Certified correlations of the spin-½ Heisenberg polyacene strip

Each cell n ∈ ℤ has spins aₙ, bₙ, cₙ and dₙ of length ½ (ħ = 1), and

H = Σₙ [aₙ·cₙ + bₙ·dₙ + cₙ·aₙ₊₁ + dₙ·bₙ₊₁ + 0.5 aₙ·bₙ].

Bound the mean of O = aₙ·aₙ₊₁, averaged over n, in every ground state, and then other correlations.

Bounds are rounded outwards (lower ones down, upper ones up). Widths come from the printed bounds.

The spectrum of O runs from −0.75 to 0.25. A matrix-product state of bond dimension χ = 48 has energy at most U = −1.828 per cell. A ground state of H is a trial state for H + tΣₙO, so if that operator's energy is at least L(t), then t⟨O⟩ ≥ L(t) − U.

For t = 1, that operator is the sum of the translates of

K = 0.9 a₁·c₁ + 0.1 a₂·c₂ + 0.3 b₁·d₁ + 0.7 b₂·d₂ + c₁·a₂ + d₁·b₂ + 0.1 a₁·b₁ + 0.4 a₂·b₂ + a₁·a₂.

The lowest sectors of K begin at −1.803 for total spin 0, −1.801 for 1 and −1.622 for 2. So ⟨O⟩ ≥ (−1.803 + 1.828)/1 ≥ 0.025.

Averaged over translations, any state's density matrix on the consecutive sites a₁, b₁, c₁, d₁, a₂, b₂, c₂, d₂, a₃, b₃, c₃ (written a₁…c₃) has equal marginals on its first and last seven spins. Minimizing the energy over all such matrices, at round values of t picked with hindsight from the optimization below, gives:

t | L(t) | ⟨O⟩
−20 | −6.808 | ≤ 0.249
−10 | −4.317 | ≤ 0.249
−5 | −3.080 | ≤ 0.251
0.5 | −1.805 | ≥ 0.046
1 | −1.729 | ≥ 0.099
2 | −2.037 | ≥ −0.105

With t optimized for each side, and shown rounded, the interval closes as follows. Each row rests on separate certificates, which are not printed. At infinite t, H drops out, which leaves a bound on O alone, such as an end of its spectrum. Widths are fractions of the operator's spectral range.

best cluster tried of each length, by L(0) | L(0) | best t (lower, upper) | ⟨O⟩ | width | time
a₁…d₂ | −2.026 | 1.028, −∞ | 0.040 to 0.25 | 21% | 0.09 s
c₁…c₃ | −1.963 | 1.0243, −∞ | 0.043 to 0.25 | 21% | 0.2 s
c₁…d₃ | −1.904 | 0.96, −14 | 0.096 to 0.25 | 15% | 0.4 s
a₁…c₃ | −1.903 | 0.965, −12 | 0.100 to 0.249 | 15% | 2 s

Without any U, a₁…c₃ allows −0.501 to 0.25; with U = −1.12499 (χ = 1), −0.456 to 0.25; with U = −1.459 (χ = 2), −0.241 to 0.25; with U = −1.783 (χ = 4), 0.055 to 0.25; with U = −1.81 (χ = 8), 0.081 to 0.25.

The same method bounds other means. The last two columns, from the density matrix that gives L(0) and from the trial state, are uncertified.

operator | spectral range | proved on a₁…c₃ | width | at L(0) | trial state
aₙ·cₙ | 1 | −0.691 to −0.160 | 53% | −0.458 | −0.433
aₙ·bₙ | 1 | −0.344 to 0.064 | 41% | −0.140 | −0.193
bₙ·cₙ | 1 | −0.085 to 0.219 | 30% | 0.106 | 0.137
cₙ·dₙ | 1 | −0.312 to 0.076 | 39% | −0.114 | −0.151
bₙ·aₙ₊₁ | 1 | −0.272 to 0.084 | 36% | −0.092 | −0.122
dₙ·cₙ₊₁ | 1 | −0.302 to 0.080 | 38% | −0.108 | −0.130
aₙ·aₙ₊₁ | 1 | 0.100 to 0.249 | 15% | 0.206 | 0.181
cₙ·cₙ₊₁ | 1 | 0.107 to 0.25 | 14% | 0.209 | 0.186
bₙ·cₙ₊₁ | 1 | −0.109 to 0.208 | 32% | 0.094 | 0.104

The signs of ⟨aₙ·bₙ⟩, ⟨bₙ·cₙ⟩, ⟨cₙ·dₙ⟩, ⟨bₙ·aₙ₊₁⟩, ⟨dₙ·cₙ₊₁⟩ and ⟨bₙ·cₙ₊₁⟩ stay open.